Temple and Lehmann bounds for a harmonic trap with a soft Coulomb centre in the g wave

In the continuum in three dimensions, H = −½∇² + V(r) (ħ = 1, unit mass), with V(r) = r²/2 + 10/√(1 + r²). Bound the lowest level E with ℓ = 4, using N-term polynomials in r times r⁵ e^(−2r) or in r² times r⁵ e^(−0.4r²) as reduced radial functions. Errors are relative to the kinetic energy.

Bounds are rounded outwards (lower ones down, upper ones up), and Temple's parameter ρ is rounded down. Errors and the gap come from the printed numbers.

Temple's bound, E ≥ ⟨H⟩ − σ²/(ρ − ⟨H⟩) with σ² = ⟨H²⟩ − ⟨H⟩², follows from (H − E)(H − ρ) ≥ 0. It needs a ρ above ⟨H⟩ and no higher than the rest of this sector's spectrum. Interval arithmetic shows V ≥ 4.592 + 0.341138r². That harmonic potential, a constant plus ½[b²r²] with b = 0.826, adds ½[b(4n + 11)] to that constant for n nodes. It therefore has its second level at 4.592 + ½[0.826·15] ≈ 10.787, so take ρ = 10.78. For reference, node counting gives 9.36444701 < E < 9.36444702, with a kinetic energy near 2.09. The tables give the N-term Ritz upper bound, that state's variance and Temple bound, and Lehmann's lower bound. Brackets give errors from the middle of the node count's interval.

For u = r⁵ e^(−2r), Hu/u = 10/r − 2 + 0.5r² + 10/√(1 + r²). ⟨1/r⟩ = 2/5 = 0.4, ⟨r²⟩ = 33/4 = 8.25 and ⟨1/√(1 + r²)⟩ ≈ 0.364158, so ⟨H⟩ ≈ 9.76658. The square is 100/r² − 40/r + 4 + 10r − 2r² + 0.25r⁴ + 200/(r√(1 + r²)) − 40/√(1 + r²) + 10r²/√(1 + r²) + 100/(1 + r²), so ⟨H²⟩ ≈ 17.7778 − 16.0000 + 4.0000 + 27.5000 − 16.5000 + 23.4609 + 31.6900 − 14.5663 + 25.7628 + 14.2004 ≈ 97.3256 and σ² ≈ 1.9395. Temple subtracts 1.9395/1.0134 ≈ 1.914.
With u normalized and ru added, the matrices of 1, H and H² are S ≈ [[1, 2.75], [2.75, 8.25]], H ≈ [[9.76658, 27.1583], [27.1583, 84.1847]] and G ≈ [[97.3256, 274.845], [274.845, 890.211]]. From the unrounded entries, Ritz's equation is λ² − 22.3830λ + 123.088 ≈ 0. Lehmann's bound, the best Temple bound in the span, is the root below ρ of det(G − ρH − λ(H − ρS)), here λ² − 24.6761λ + 133.991 ≈ 0.
N | Ritz | its σ² | its Temple bound | Lehmann
1 | 9.767 (19%) | 1.94 | 7.85 (72%) | 7.85 (72%)
2 | 9.73 (17%) | 1.75 | 8.06 (62%) | 8.06 (62%)
3 | 9.50 (6.5%) | 0.979 | 8.73 (30%) | 8.95 (20%)
4 | 9.409 (2.1%) | 0.421 | 9.10 (13%) | 9.21 (7.4%)
6 | 9.380 (0.74%) | 0.216 | 9.22 (6.9%) | 9.301 (3.0%)
8 | 9.3697 (0.25%) | 0.0876 | 9.307 (2.7%) | 9.335 (1.4%)
At N = 8 (2.1 s), the Ritz state's innermost 1% of probability carries 45% of σ², and its outermost 1% carries 39%.

For u = r⁵ e^(−0.4r²), Hu/u = 4.4 + 0.18r² + 10/√(1 + r²). ⟨r²⟩ = 55/8 = 6.875 and ⟨1/√(1 + r²)⟩ ≈ 0.3754655, so ⟨H⟩ ≈ 9.392155. The square is 19.36 + 1.584r² + 0.0324r⁴ + 88/√(1 + r²) + 3.6r²/√(1 + r²) + 100/(1 + r²), so ⟨H²⟩ ≈ 19.36000 + 10.89000 + 1.80984 + 33.04097 + 8.58111 + 14.62461 ≈ 88.30653 and σ² ≈ 0.09395. Temple subtracts 0.09395/1.388 ≈ 0.06769.
Adding r²u gives S ≈ [[1, 6.875], [6.875, 55.8594]], H ≈ [[9.39216, 64.1411], [64.1411, 534.544]] and G ≈ [[88.3065, 598.066], [598.066, 5135.4]]. From the unrounded entries, Ritz's equation is λ² − 20.6247λ + 105.476 ≈ 0. Lehmann's is λ² − 20.9461λ + 108.394 ≈ 0.
N | Ritz | its σ² | its Temple bound | Lehmann
1 | 9.3922 (1.3%) | 0.0939 | 9.324 (1.9%) | 9.324 (1.9%)
2 | 9.381 (0.79%) | 0.0637 | 9.335 (1.4%) | 9.336 (1.4%)
3 | 9.3659 (0.070%) | 0.00814 | 9.3601 (0.21%) | 9.3609 (0.17%)
4 | 9.364508 (0.0029%) | 0.000460 | 9.36418 (0.013%) | 9.36420 (0.012%)
6 | 9.36444731 (0.000014%) | 3.75×10⁻⁶ | 9.3644446 (0.00012%) | 9.3644447 (0.00011%)
8 | 9.364447083 (3.3×10⁻⁶%) | 1.12×10⁻⁶ | 9.36444629 (0.000035%) | 9.36444629 (0.000035%)
At N = 8 (2.2 s), the Ritz state's innermost 1% of probability carries 56% of σ², and its outermost 1% carries 16%. The node count's ρ = 11.2 would take Lehmann's bound to 9.36444648 (0.000026%).

With ρ = 10.78, the tables give at best 9.36444629 ≤ E ≤ 9.364447083, a gap of 0.000038%.